Spin-1 Ising chain, with J₁, J₂, K₁, W, D and h

An infinite chain has spins S = 0 or ±1. The energy is the sum over i of w = J₁Sᵢ₋₁Sᵢ + J₂Sᵢ₋₂Sᵢ + K₁Sᵢ₋₁²Sᵢ² + WSᵢ₋₂Sᵢ₋₁Sᵢ + DSᵢ² − hSᵢ. Bound the least energy per site, E₀, over all sequences, for (J₁, J₂, K₁, W, D, h) = (3, 9, 7, −7, −4, 4), (2, 1, −1, 2, −2, 3) and (2, 2, 1, 1, 1, 1).

A sequence is a walk v → v′ on 9 states, the last two symbols, and w(x) is the cost of appending x. For any function u, u(v′) − u(v) telescopes, so E₀ ≥ min [w + u(v′) − u(v)] over all steps. Any cycle's mean cost is an upper bound, and the best u reaches the minimum mean cycle.

For (3, 9, 7, −7, −4, 4), no step is cheaper than appending + to −−, so E₀ ≥ −3 − 9 + 7 − 7 − 4 − 4 = −20. Let fₖ(v) = min [w + fₖ₋₁(v′)], with f₀ = 0, be the least cost of k steps from v.

v | w(+) | w(0) | w(−) | f₁ | f₂ | f₃ | f₄ | f₅ | f₆
++ | 4 | 0 | 2 | 0 | −9 | −24 | −26 | −33 | −44
+0 | 1 | 0 | −9 | −9 | −13 | −26 | −26 | −35 | −48
+− | 12 | 0 | −6 | −6 | −26 | −26 | −35 | −46 | −52
0+ | 2 | 0 | 4 | 0 | −9 | −22 | −26 | −31 | −42
00 | −8 | 0 | 0 | −8 | −8 | −17 | −30 | −34 | −39
0− | −4 | 0 | 10 | −4 | −17 | −17 | −26 | −39 | −43
−+ | 0 | 0 | 6 | 0 | −9 | −20 | −26 | −29 | −40
−0 | −17 | 0 | 9 | −17 | −17 | −26 | −39 | −43 | −48
−− | −20 | 0 | 26 | −20 | −20 | −29 | −40 | −46 | −49

Cutting the walk into free pieces of k steps gives E₀ ≥ min fₖ/k = −20, −13, −29/3, −10, −46/5, −26/3. Karp's algorithm finds the cycle (+0−0+−−), which gives E₀ ≤ −48/7, leaving gaps of 40%, 19%, 8.6%, 9.6%, 7.1%, 5.5%. Gaps are relative to the full range of the energy per site, from the minimum to the maximum mean cycle, 230/7. Take u = min [fₖ + (48/7)k] over k = 0 to 6. Then no excess Δ = w + u(v′) − u(v) + 48/7 is negative:

v | u | Δ(+) | Δ(0) | Δ(−)
++ | −24/7 | 76/7 | 24/7 | 0
+0 | −48/7 | 93/7 | 78/7 | 0
+− | −86/7 | 218/7 | 53/7 | 0
0+ | −10/7 | 48/7 | 10/7 | 0
00 | −18/7 | 0 | 48/7 | 33/7
0− | −33/7 | 53/7 | 0 | 59/7
−+ | 0 | 24/7 | 0 | 4/7
−0 | −81/7 | 0 | 111/7 | 159/7
−− | −92/7 | 0 | 59/7 | 230/7

Δ vanishes along −− → −+ → +0 → 0− → −0 → 0+ → +− → −−, which repeats (+0−0+−−), so E₀ = (3K₁ + 2W + 5D + h − J₁ − 4J₂)/7 = −48/7. No other cycle ties. A cheapest fault, …(+0−0+−−) +−− (+0−0+−−)…, pays 4/7 on −+ → +−. Now vary h ≥ 0 alone. As E₀ is concave, certificates at the crossings and limits (not shown) prove the whole table.

a ground state | E₀ | range
(+−−) | (h − 24)/3 | 0 ≤ h ≤ 3
(+0−0+−−) | (h − 52)/7 | 3 ≤ h ≤ 13/2
(+0−0) | −13/2 | 13/2 ≤ h ≤ 25/2
(++0−0) | (−20 − h)/5 | 25/2 ≤ h ≤ 15
(+) | 8 − h | h ≥ 15

For (2, 1, −1, 2, −2, 3), no step is cheaper than appending + to +−, so E₀ ≥ −2 + 1 − 1 − 2 − 2 − 3 = −9.

v | w(+) | w(0) | w(−) | f₁ | f₂ | f₃ | f₄
++ | −1 | 0 | −5 | −5 | −14 | −21 | −26
+0 | −4 | 0 | 0 | −4 | −8 | −15 | −22
+− | −9 | 0 | 3 | −9 | −16 | −21 | −30
0+ | −4 | 0 | −2 | −4 | −11 | −18 | −25
00 | −5 | 0 | 1 | −5 | −9 | −16 | −23
0− | −8 | 0 | 2 | −8 | −15 | −20 | −29
−+ | −7 | 0 | 1 | −7 | −12 | −21 | −28
−0 | −6 | 0 | 2 | −6 | −10 | −17 | −24
−− | −7 | 0 | 1 | −7 | −14 | −19 | −28

So E₀ ≥ min fₖ/k = −9, −8, −7, −15/2. Karp's algorithm finds the cycle (++−), which gives E₀ ≤ −7, leaving gaps of 24%, 12%, 0, 6.0%. Gaps are relative to the full range, 25/3. Take u = min [fₖ + 7k] over k = 0 to 4. Then no excess Δ = w + u(v′) − u(v) + 7 is negative:

v | u | Δ(+) | Δ(0) | Δ(−)
++ | 0 | 6 | 7 | 0
+0 | 0 | 3 | 7 | 6
+− | −2 | 0 | 9 | 12
0+ | 0 | 3 | 7 | 3
00 | 0 | 2 | 7 | 7
0− | −1 | 0 | 8 | 10
−+ | 0 | 0 | 7 | 6
−0 | 0 | 1 | 7 | 8
−− | 0 | 0 | 7 | 8

Δ vanishes along +− → −+ → ++ → +−, which repeats (++−), so E₀ = (3K₁ + 3D − J₁ − J₂ − 3W − h)/3 = −7. No other cycle ties. A cheapest fault, …(++−) +− (++−)…, pays 6 on −+ → +−. Now vary h ≥ 0 alone.

a ground state | E₀ | range
(++−) | (−18 − h)/3 | 0 ≤ h ≤ 12
(+) | 2 − h | h ≥ 12

For (2, 2, 1, 1, 1, 1), no step is cheaper than appending − to ++, so E₀ ≥ −2 − 2 + 1 − 1 + 1 + 1 = −2.

v | w(+) | w(0) | w(−) | f₁ | f₂ | f₃ | f₄ | f₅ | f₆
++ | 6 | 0 | −2 | −2 | −2 | −4 | −4 | −4 | −6
+0 | 2 | 0 | 0 | 0 | −1 | −2 | −3 | −3 | −5
+− | 0 | 0 | 4 | 0 | −2 | −2 | −2 | −4 | −4
0+ | 3 | 0 | 1 | 0 | 0 | −1 | −2 | −3 | −3
00 | 0 | 0 | 2 | 0 | 0 | 0 | −1 | −2 | −3
0− | −1 | 0 | 5 | −1 | −2 | −3 | −3 | −5 | −5
−+ | 0 | 0 | 4 | 0 | −2 | −2 | −4 | −4 | −4
−0 | −2 | 0 | 4 | −2 | −2 | −2 | −3 | −4 | −5
−− | −2 | 0 | 6 | −2 | −2 | −4 | −4 | −6 | −6

So E₀ ≥ min fₖ/k = −2, −1, −4/3, −1, −6/5, −1. Karp's algorithm finds the cycle (++−0+0−), which gives E₀ ≤ −5/7, leaving gaps of 19%, 4.3%, 9.2%, 4.3%, 7.2%, 4.3%. Gaps are relative to the full range, 47/7. Take u = min [fₖ + (5/7)k] over k = 0 to 6. Then no excess Δ = w + u(v′) − u(v) + 5/7 is negative:

v | u | Δ(+) | Δ(0) | Δ(−)
++ | −13/7 | 47/7 | 13/7 | 0
+0 | −5/7 | 24/7 | 10/7 | 0
+− | −4/7 | 1/7 | 0 | 20/7
0+ | 0 | 13/7 | 0 | 8/7
00 | 0 | 5/7 | 5/7 | 9/7
0− | −10/7 | 0 | 6/7 | 33/7
−+ | −8/7 | 0 | 8/7 | 37/7
−0 | −9/7 | 0 | 2 | 32/7
−− | −17/7 | 0 | 13/7 | 47/7

Δ vanishes along 0− → −+ → ++ → +− → −0 → 0+ → +0 → 0−, which repeats (++−0+0−), so E₀ = (3K₁ + 5D − J₁ − 4J₂ − 2W − h)/7 = −5/7. No other cycle ties. A cheapest fault, …(++−0+0−) ++−++−0+0− (++−0+0−)…, pays 1/7 on +− → −+. Now vary J₂ alone.

a ground state | E₀ | range
(+−) | J₂ | J₂ ≤ −1/2
(+0+−) | (2J₂ − 1)/4 | −1/2 ≤ J₂ ≤ 1/6
(+00+−) | (J₂ − 1)/5 | 1/6 ≤ J₂ ≤ 3/8
(++−) | −J₂/3 | 3/8 ≤ J₂ ≤ 9/5
(++−0+0−) | (3 − 4J₂)/7 | 9/5 ≤ J₂ ≤ 11/3
(++−−) | 2 − J₂ | J₂ ≥ 11/3